Proving the ground-state spin of a triakis tetrahedron as a hopping varies

The eight sites have one orbital each, and the 18 bonds are 1–2–3–4, 1–3, 1–4, 1–5, 1–6, 1–7, 2–4, 2–5, 2–6, 2–8, 3–5, 3–7, 3–8, 4–6, 4–7 and 4–8. The Hamiltonian is H = −t Σ hᵢⱼ + U Σ nᵢ↑nᵢ↓, where hᵢⱼ = Σσ (c†ᵢσ cⱼσ + h.c.) hops along a bond. Here t = 1 and U = 8, so energies are in units of t.

Let H(λ) be this Hamiltonian with the hopping on 1–5, 1–6, 1–7, 2–5, 2–6, 2–8, 3–5, 3–7 and 3–8 multiplied by λ. E(S) is the finite model's lowest energy with eight electrons and total spin S. Which spin is lowest at each point of 0.4 ≤ λ ≤ 1?

Lower bounds are rounded down, intervals where the spin is proved are rounded inwards, and those that contain a crossing outwards. Percentages come from the printed intervals.

Values on a grid prove nothing in between, but each E is a minimum of functions linear in λ, and so is concave. It therefore lies above the chord through any two lower bounds, between their points, and below the straight line ⟨H(λ)⟩ of any one trial state, whose slope is that state's hopping energy on the scaled bonds per unit λ. The lower bounds below come from verified Cholesky factorizations (the numbers of multiplets are 1764 for S = 0 and 2352 for S = 1; 18 s in all), and the lines from the lowest state at each point, rounded upwards.

λ | E(0) ≥ | line above E(0) | E(1) ≥ | line above E(1) | other spins ≥
0.4 | −2.0791 | −1.7083 − 0.9268λ | −2.1846 | −1.8809 − 0.759λ | −2.1428
0.6 | −2.3296 | −1.3831 − 1.5773λ | −2.4143 | −1.4755 − 1.5645λ | −2.2734
0.7 | −2.5496 | −0.2422 − 3.2961λ | −2.5899 | −1.2331 − 1.938λ | −2.3649
0.73 | −2.6525 | −0.0579 − 3.5541λ | −2.6496 | −1.1592 − 2.0415λ | −2.3959
0.8 | −2.9176 | 0.2794 − 3.9961λ | −2.8007 | −0.9816 − 2.2738λ | −2.4748
1 | −3.8130 | 1.1025 − 4.9154λ | −3.5218 | 0.8958 − 4.4175λ | −2.9299

The lines above E(0) from λ = 0.8 and 1 meet at λ ≈ 0.895355, at a height of −3.2985. The nearest rival chord, under E(1), is at −3.1445 there and clears both ends too, so S = 0 on that whole interval. Between λ = 0.7 and 0.73, the chord under E(0) minus the line −1.2331 − 1.938λ above E(1) goes from 0.0401 to −0.00466, which gives S = 1 from 0.7 up to 0.726. Between λ = 0.8 and 0.73, the chord under E(1) minus the line 0.2794 − 3.9961λ above E(0) goes from 0.11678 to −0.011847, which gives S = 0 from 0.8 down to 0.737. The points were chosen one at a time, each near the middle of a long stretch that was still open. Using every interval's chords and the lines from its two ends, they decide this much:

point added | proved | share of the range left open
0.4 and 1 | S = 1 on (0.4, 0.449); S = 0 on (0.892, 1) | 74%
0.6 | S = 1 on (0.4, 0.639); S = 0 on (0.865, 1) | 38%
0.8 | S = 1 on (0.4, 0.661); S = 0 on (0.744, 1) | 14%
0.7 | S = 1 on (0.4, 0.723); S = 0 on (0.735, 1) | 2.0%
0.73 | S = 1 on (0.4, 0.72783); S = 0 on (0.72822, 1) | 0.065%

The triplet and the singlet cross somewhere in 0.72783 ≤ λ ≤ 0.72822. At λ = 0.73 their lines' slopes are −2.0415 and −3.5541, so raising λ favours the singlet.